Magnetization steps of spins 1/2 on a pentagonal orthobicupola

All 20 sites have spin s = 1/2. H = Σ J Sᵢ·Sⱼ over 40 bonds:
J = 1 on the path 1–2–…–10, the path 11–12–…–15, the path 16–17–…–20, 1–10, 1–11, 1–16, 2–11, 2–16, 3–12, 3–17, 4–12, 4–17, 5–13, 5–18, 6–13, 6–18, 7–14, 7–19, 8–14, 8–19, 9–15, 9–20, 10–15, 10–20, 11–15, 16–20
Bound the lowest energy E(S) of each total spin. With M the total Sᶻ, which M are provably the ground state's in H − hM?

Bounds on E(S) are rounded outwards (lower ones down, upper ones up), and the largest ε is rounded up. Gaps, steps and percentages come from the printed numbers.

The polarized state has E(10) = 40×0.25 = 10. A magnon Σ uᵢS⁻ᵢ lowers this by ε if εuᵢ = Σⱼ J sⱼ(uᵢ − uⱼ). Here Σⱼ J sⱼ is 2 on every site, which leads to ε(ε − 1)(ε − 2)(ε − 3)(ε² − (7/2)ε + 11/4)²(ε² − (9/2)ε + 19/4)²(ε⁴ − 9ε³ + (111/4)ε² − (65/2)ε + 155/16)² = 0. The largest ε is the top root of ε⁴ − 9ε³ + (111/4)ε² − (65/2)ε + 155/16, just under 3.4731 (2-fold). Magnons are bosons whose hard cores and SᶻSᶻ repulsion (J > 0) only raise the energy, so E(10 − k) ≥ 10 − 3.4731k, and ε is the saturation field.

For S = 5, split H − 3M into solvable pieces and their symmetry images, whose minima add up to a lower bound. S(A) sums the spins on the sites A, and a ⊗ b → c gives the sizes of two spins and of their sum. M′ is a piece's own M:
  (1/3) S₁·S₁₀ − (1/3)M′ is least at 1/2 ⊗ 1/2 → 0: (1/3)×(−3/4) − (1/3)×0 = −1/4; likewise S₂·S₃, S₄·S₅, S₆·S₇ and S₈·S₉
  (2/3) S₁₁·S₁₂ − (2/3)M′ is least at 1/2 ⊗ 1/2 → 0: (2/3)×(−3/4) − (2/3)×0 = −1/2 [10 images]
  (1/6) S₁₁·S(1,2) − (1/4)M′ is least at 1/2 ⊗ 1 → 1/2: (1/6)×(−1) − (1/4)×(1/2) = −7/24 [10 images]
  (1/4) S(1,2,11)² − (3/4)M′ is least at spin 1/2: (1/4)×(3/4) − (3/4)×(1/2) = −3/16 [10 images]
  (1/3) S(1,15)·S(10,11) − (1/3)M′ is least at 1 ⊗ 1 → 0: (1/3)×(−2) − (1/3)×0 = −2/3 [10 images]
Bonds in several pieces get their full J: 2×1/2 = 1 on 1–2; 3×1/3 = 1 on 1–10; 1/2 + 1/3 + 1/6 = 1 on 1–11; 2/3 + 1/3 = 1 on 11–12 (and bonds equivalent by symmetry). The pieces' fields total 2×3/4 + 3×1/3 + 2×1/4 = 3 on 1…10; 3/4 + 2×2/3 + 2×1/3 + 1/4 = 3 on 11…20. Subtract the squares' s(s+1) terms, 45/8. The sum is −5×1/4 − 10×1/2 − 10×7/24 − 10×3/16 − 10×2/3 − 45/8 = −70/3, so at M = S, E(S) ≥ −70/3 + 3S.

A moment bound minimizes ⟨H⟩ requiring only ⟨O†O⟩ ≥ 0 for spin polynomials O of a given degree, and that S² acts as S(S+1) in the moments used. From degree 2 it also uses two facts about a sector's lowest state: ⟨[H, Sᵢ·Sⱼ×Sₖ]⟩ = 0, and ⟨[O, [H, O]]⟩ ≥ 0 for O = Σ c Sᵢ·Sⱼ. At S = 5 the sizes are 17 (<0.1 s) and 851 (3 s) moments. Certified bounds on E(S), with the pieces retuned for each S:
S | multiplets | magnons ≥ | pieces ≥ | degree 1 ≥ | degree 2 ≥ | trial ≤
9 | 19 | 6.526 | 6.333 | −6.005 | 6.451 | 6.527
8 | 170 | 3.053 | 2.666 | −9.037 | 2.954 | 3.239
7 | 950 | −0.420 | −1.000 | −11.723 | −0.274 | 0.203
6 | 3705 | −3.893 | −4.667 | −14.066 | −3.150 | −2.539
5 | 10,659 | −7.366 | −8.334 | −16.068 | −5.585 | −4.943
4 | 23,256 | −10.839 | −10.938 | −17.733 | −7.629 | −6.939
3 | 38,760 | −14.312 | −13.250 | −19.062 | −9.279 | −8.576
2 | 48,450 | −17.785 | −14.250 | −20.058 | −10.506 | −9.864
1 | 41,990 | −21.258 | −15.000 | −20.721 | −11.289 | −10.792
0 | 16,796 | −24.731 | −15.000 | −21.052 | −11.634 | −11.382

Relative to the spectrum's width, about 10 + 11.382 = 21.382, the worst gaps to the trial energies are 62% for magnons (at S = 0), 22% for pieces (at S = 3), 59% for degree 1 (at S = 9) and 3.3% for degree 2 (at S = 3).

M = S is lowest wherever its trial energy − hS is below the lower bound − hS′ of every other spin S′. That proves these steps below saturation:
  M = 0 between h = 0 and −11.289 + 11.382 = 0.093
This, at M = 0, spans 2.7% of the saturation field. The table leaves M = 1, 2, 3, 4, 5, 6, 7, 8 and 9 undecided.